Bounds on the spin states of a ligand-bridged ring of ions of spin 1, 1/2 and 1/2, with an extra electron

The cluster has seven orbitals and 11 electrons, with model parameters in eV:
- ion A: orbitals d₁ and d₂ at ε = −11; U = 8, J = 1
- ligands L, M and P: orbital p at ε = 0; no interaction
- ions B and C: orbital d₁ at ε = −5; U = 8
Each atom has Σ εᵢnᵢ + U Σ nᵢ↑nᵢ↓, plus Kanamori's (U − 5J/2)nᵢnⱼ − 2J Sᵢ·Sⱼ + J(c†ᵢ↑c†ᵢ↓cⱼ↓cⱼ↑ + h.c.) for each pair of its orbitals. The hopping −t Σσ (c†ᵢσ cⱼσ + h.c.) has t = 0.8 for A(d₁)–L(p), B(d₁)–L(p), B(d₁)–M(p), C(d₁)–M(p), C(d₁)–P(p) and A(d₁)–P(p); t = −0.5 for L(p)–M(p), M(p)–P(p) and P(p)–L(p).

E(S) is this finite model's lowest energy with total spin S, measured from −24 eV, the rounded minimum without hopping. Which spin is lowest, and how much of the Hilbert space does a proof need?

Bounds are rounded outwards (lower ones down, upper ones up, after a tiny safety margin that can shift even round values). Differences and percentages come from the printed numbers.

Write n(s) for an atom with n electrons and spin s. The atomic multiplets used below are
- A: 1(1/2) at −11; 2(1) at −17; 2(0) at −15; 3(1/2) at −14
- L, M and P: 0 for any filling
- B and C: 0(0) at 0; 1(1/2) at −5; 2(0) at −2

Sort the states of spin S into classes by the multiplet on each atom, merging classes that differ by a symmetry of the bond pattern. If a state's parts have lengths xₖ, then ⟨H⟩ ≥ Σ fₖxₖ² − 2Σ τₖₗxₖxₗ, where fₖ is class k's atomic energy and τₖₗ, for l < k, is the norm of the hopping between two classes. So this comparison matrix's lowest eigenvalue bounds E(S) from below. H also conserves the parity of the electron count in each of {A(d₁), L(p), B(d₁), M(p), C(d₁), P(p)} and A(d₂), so each parity sector can have its own matrix, and E(S) is at least the least of their bounds. Numerically a lowest state lies in (even, odd) for S = 1/2 and 3/2. There the matrix has 16 classes for S = 1/2 and nine classes for S = 3/2. Hopping within a class lowers f by the amount shown.

class | A L B M C P | f | τ to earlier rows, S = 1/2 | τ to earlier rows, S = 3/2 | x² at the bound, S = 1/2 | true weight
1 | 2(1) 2(0) 2(0) 2(0) 1(1/2) 2(0) | 0 | – | – | 0.344 | 0.381
2 | 3(1/2) 2(0) 1(1/2) 2(0) 1(1/2) 2(0) | 0 | – | – | 0.186 | 0.209
3 | 2(0) 2(0) 2(0) 2(0) 1(1/2) 2(0) | 2 | – | no such state | 0.031 | 0.003
4 | 2(1) 2(0) 2(0) 1(1/2) 2(0) 2(0) | 3 | 1.13 to 1 | 1.13 to 1 | 0.050 | 0.055
5 | 2(1) 2(0) 2(0) 2(0) 2(0) 1(1/2) | 3 | 0.800 to 1, 0.707 to 4, 0.500 within | 0.800 to 1, 0.707 to 4, 0.500 within | 0.048 | 0.054
6 | 3(1/2) 2(0) 1(1/2) 2(0) 2(0) 1(1/2) | 3 | 0.800 to 1, 1.13 to 2, 0.800 to 3 | 0.800 to 1, 1.13 to 2 | 0.128 | 0.113
7 | 3(1/2) 2(0) 2(0) 1(1/2) 1(1/2) 2(0) | 3 | 1.13 to 2, 0.500 to 6 | 1.13 to 2, 0.500 to 6 | 0.061 | 0.063
8 | 3(1/2) 2(0) 2(0) 2(0) 1(1/2) 1(1/2) | 3 | 0.800 to 1, 0.800 to 3, 0.500 to 6, 0.500 to 7 | 0.800 to 1, 0.500 to 6, 0.500 to 7 | 0.074 | 0.060
9 | 2(0) 2(0) 2(0) 1(1/2) 2(0) 2(0) | 5 | 1.13 to 3 | no such state | 0.005 | 0.0006
10 | 2(0) 2(0) 2(0) 2(0) 2(0) 1(1/2) | 5 | 0.800 to 3, 0.707 to 9, 0.500 within | no such state | 0.004 | 0.001
11 | 3(1/2) 1(1/2) 2(0) 2(0) 2(0) 1(1/2) | 6 | 0.980 to 5, 1.13 to 6, 0.980 to 10 | 1.13 to 5, 1.13 to 6 | 0.015 | 0.013
12 | 3(1/2) 2(0) 2(0) 0(0) 2(0) 2(0) | 6 | 1.60 to 7 | no such state | 0.006 | 0.006
13 | 3(1/2) 2(0) 2(0) 1(1/2) 2(0) 1(1/2) | 6 | 1.13 to 4, 0.800 to 6, 0.800 to 7, 0.800 to 8, 1.13 to 9, 0.707 to 11, 1.00 to 12, 0.500 within | 1.13 to 4, 0.800 to 6, 0.800 to 7, 0.800 to 8, 0.707 to 11, 0.500 within | 0.032 | 0.027
14 | 3(1/2) 2(0) 2(0) 2(0) 2(0) 0(0) | 6 | 0.980 to 5, 1.13 to 8, 0.566 to 10, 1.00 to 11, 0.707 to 13 | no such state | 0.011 | 0.010
15 | 3(1/2) 2(0) 2(0) 2(0) 0(0) 2(0) | 8 | 1.13 to 7, 1.13 to 8 | no such state | 0.004 | 0.003
16 | 1(1/2) 2(0) 2(0) 2(0) 2(0) 2(0) | 9 | 1.39 to 5, 0.800 to 10 | no such state | 0.001 | 0.001

With their entries unrounded, the matrices' lowest eigenvalues are at least −1.586 and −1.344. Next, keep all states below a cut in f. Alone they give an upper bound. Keeping their coupling to the rest, whose own block is replaced by floors from its comparison matrix, gives a lower bound. For S = 1/2 the cuts keep 6, 10, 45 and 78 of 112 states. The last row is a verified diagonalization, and the others took 0.4 s in all.

method | E(1/2) | E(3/2)
classes by charge alone | ≥ −1.919 | ≥ −1.416
classes by multiplet | ≥ −1.787 | ≥ −1.416
classes by multiplet and parity | ≥ −1.586 | ≥ −1.344
cut at 1 eV | [−1.586, 0.001] | [−1.344, 0.001]
cut at 3 eV | [−1.586, 0.001] | [−1.344, 0.001]
cut at 6 eV | [−1.443, −1.141] | [−1.067, −0.996]
cut at 10 eV | [−1.442, −1.441] | [−1.061, −1.060]
all states | [−1.4413, −1.4412] | [−1.0610, −1.0609]

For S = 1/2 the multiplet bound in the sector shown misses the last row's upper end by 0.1448 eV, or 10% of |E(1/2)|, which measures the gain from hopping. Making the true state's couplings between classes all negative changes nothing, so the slack comes from its parts not attaining the norms and floors. The ground state is a doublet, and the quartet is 380.2 to 380.4 meV higher. Given its upper bound, the rows down to classes by charge alone already exclude the other spin shown.

With every hopping scaled, the bound by multiplet and parity and a numerical eigenvector give these brackets.

factor | E(1/2) | E(3/2) | width/|E(1/2)|
0.25 | [−0.0859, −0.0826] | [−0.085, −0.069] | 4.0%
0.5 | [−0.368, −0.346] | [−0.349, −0.282] | 6.4%
1.5 | [−3.409, −3.093] | [−2.713, −2.115] | 10%
2 | [−5.751, −5.010] | [−4.253, −3.300] | 15%